40 particles with the Coulomb repulsion 1/r in a periodic 2D cell

40 identical classical particles lie in a periodic cell of area 40, which is a square. They and their images interact by v(r) = 1/r, in a uniform neutralizing background. Enclose e₀, the least value of the energy per particle e.

Bounds, including those on the frustration, are rounded outwards (lower ones down, upper ones up) after allowing for numerical error, which can move even a round value. Gaps come from the printed bounds.

The edges are 6.325, 6.325, and the wave exp(2πik·x) with indices (n₁ n₂) has k² = q/40, where q = n₁² + n₂². Take Ewald's split v = s + w with s = erfc(√π r)/r, and let a hat denote the Fourier transform. Then e = b + ½ Σ s(r) + ½ Σ m ŵ(k). The first sum is over a particle's partners and images, averaged over particles, and the second over k ≠ 0, with m = |Σ exp(2πik·x)|²/1600. The constant is b = [−ŝ(0) − w(0)]/2 = −2. Both sums are nonnegative, so e₀ ≥ −2.0001.

A Bravais lattice fits if its reciprocal basis has integer indices with determinant ±40. The best found are:
basis | q | first three r (partners) | ½ Σ s | ½ Σ m ŵ | e, at most
(6 2) (1 7) | 40, 50 | 1 (2), 1.118 (4), 1.803 (4) | 0.02127 | 0.02127 | −1.95746
(4 5) (4 −5) | 41, 41 | 1.012 (4), 1.265 (2), 1.581 (2) | 0.02329 | 0.02329 | −1.95342
(1 6) (6 −4) | 37, 52 | 0.962 (2), 1.14 (2), 1.151 (2) | 0.02370 | 0.02370 | −1.95260
(2 6) (6 −2) | 40, 40 | 1 (4), 1.414 (4), 2 (4) | 0.024934 | 0.024934 | −1.95013
None of 304 numerical descents beats the first.

Following Delsarte and Yudin, move a function g(x) = Σ g_k cos(2πk·x)/40 from the first sum to the second. Both stay nonnegative if g lies below s summed over images and g_k ≥ −ŵ(k), and the bound rises by [g₀ − g(0)]/2. Linear programs find g, and Taylor bounds on boxes prove the inequality. Gaps are relative to the 0.0425 between b and the upper bound. Unused waves have g_k = 0, so their ½ Σ m ŵ is dropped, which is listed for the best trial on the same scale. The relaxed (dual) optimum can give an unused wave an impossible m ≤ −0.002, and the first with k² < 5.5 is named.
q up to | waves | lower bound | gap | dropped | violated | seconds
13 | 44 | −1.9948 | 88% | 50% | m(4 0) = −0.18 | 0.2
26 | 88 | −1.9837 | 62% | 50% | m(5 2) = −0.33 | 0.2
41 | 136 | −1.9808 | 55% | 21% | m(6 5) = −0.20 | 0.1
89 | 284 | −1.96028 | 6.6% | under 0.1% | m(9 3) = −0.10 | 0.3
130 | 420 | −1.95983 | 5.6% | under 0.1% | m(9 8) = −0.030 | 0.99
200 | 632 | −1.95981 | 5.5% | under 0.1% | m(11 9) = −0.013 | 0.9
So −1.95981 ≤ e₀ ≤ −1.95746.

Some waves of the best certificate, with m averaged over those related by symmetry (uncertified; 0 means zero within the solvers' tolerance):
indices | number | q | k | ŵ | ŵ + g_k | m, relaxed | m, trial
(1 0) | 4 | 1 | 0.158 | 4.38 | 4.40 | 0 | 0
(1 1) | 4 | 2 | 0.224 | 2.57 | 2.59 | 0 | 0
(2 0) | 4 | 4 | 0.316 | 1.35 | 1.36 | 0 | 0
(4 3) | 8 | 25 | 0.791 | 0.0601 | 0.0353 | 0 | 0
(5 1) | 8 | 26 | 0.806 | 0.0537 | 0.0299 | 0 | 0
(5 2) | 8 | 29 | 0.851 | 0.0385 | 0.0165 | 0 | 0
(4 4) | 4 | 32 | 0.894 | 0.0279 | 0.00880 | 0 | 0
(5 3) | 8 | 34 | 0.922 | 0.0226 | 0.00491 | 0 | 0
(6 0) | 4 | 36 | 0.949 | 0.0183 | 0.0020 | 0 | 0
(6 1) | 8 | 37 | 0.962 | 0.0166 | 0.0019 | 0 | 0
(6 2) | 8 | 40 | 1.000 | 0.0122 | 0 | 0.0078 | 0.25
(5 4) | 8 | 41 | 1.012 | 0.0110 | 0 | 0.11 | 0
(6 3) | 8 | 45 | 1.061 | 0.00740 | 0 | 0.29 | 0
(7 0) | 4 | 49 | 1.107 | 0.00500 | 0 | 0.29 | 0
(5 5) | 4 | 50 | 1.118 | 0.00454 | 0 | 0.062 | 0.50
(7 1) | 8 | 50 | 1.118 | 0.00454 | 0 | 0.11 | 0.25
(6 4) | 8 | 52 | 1.140 | 0.00374 | 0 | 0.065 | 0
(7 2) | 8 | 53 | 1.151 | 0.00340 | 7.6×10⁻⁵ | 0 | 0
(7 3) | 8 | 58 | 1.204 | 0.00211 | 0.00081 | 0 | 0
(6 5) | 8 | 61 | 1.235 | 0.00159 | 0.0012 | 0 | 0
Over all waves, and from unrounded values, the trial's ½ Σ (ŵ + g_k) m is 2% of the gap, and its pairs' s − g is the rest.

The infinite triangular crystal has e = −1.960516. This cell provably frustrates it, by between 0.00070 and 0.0031 per particle.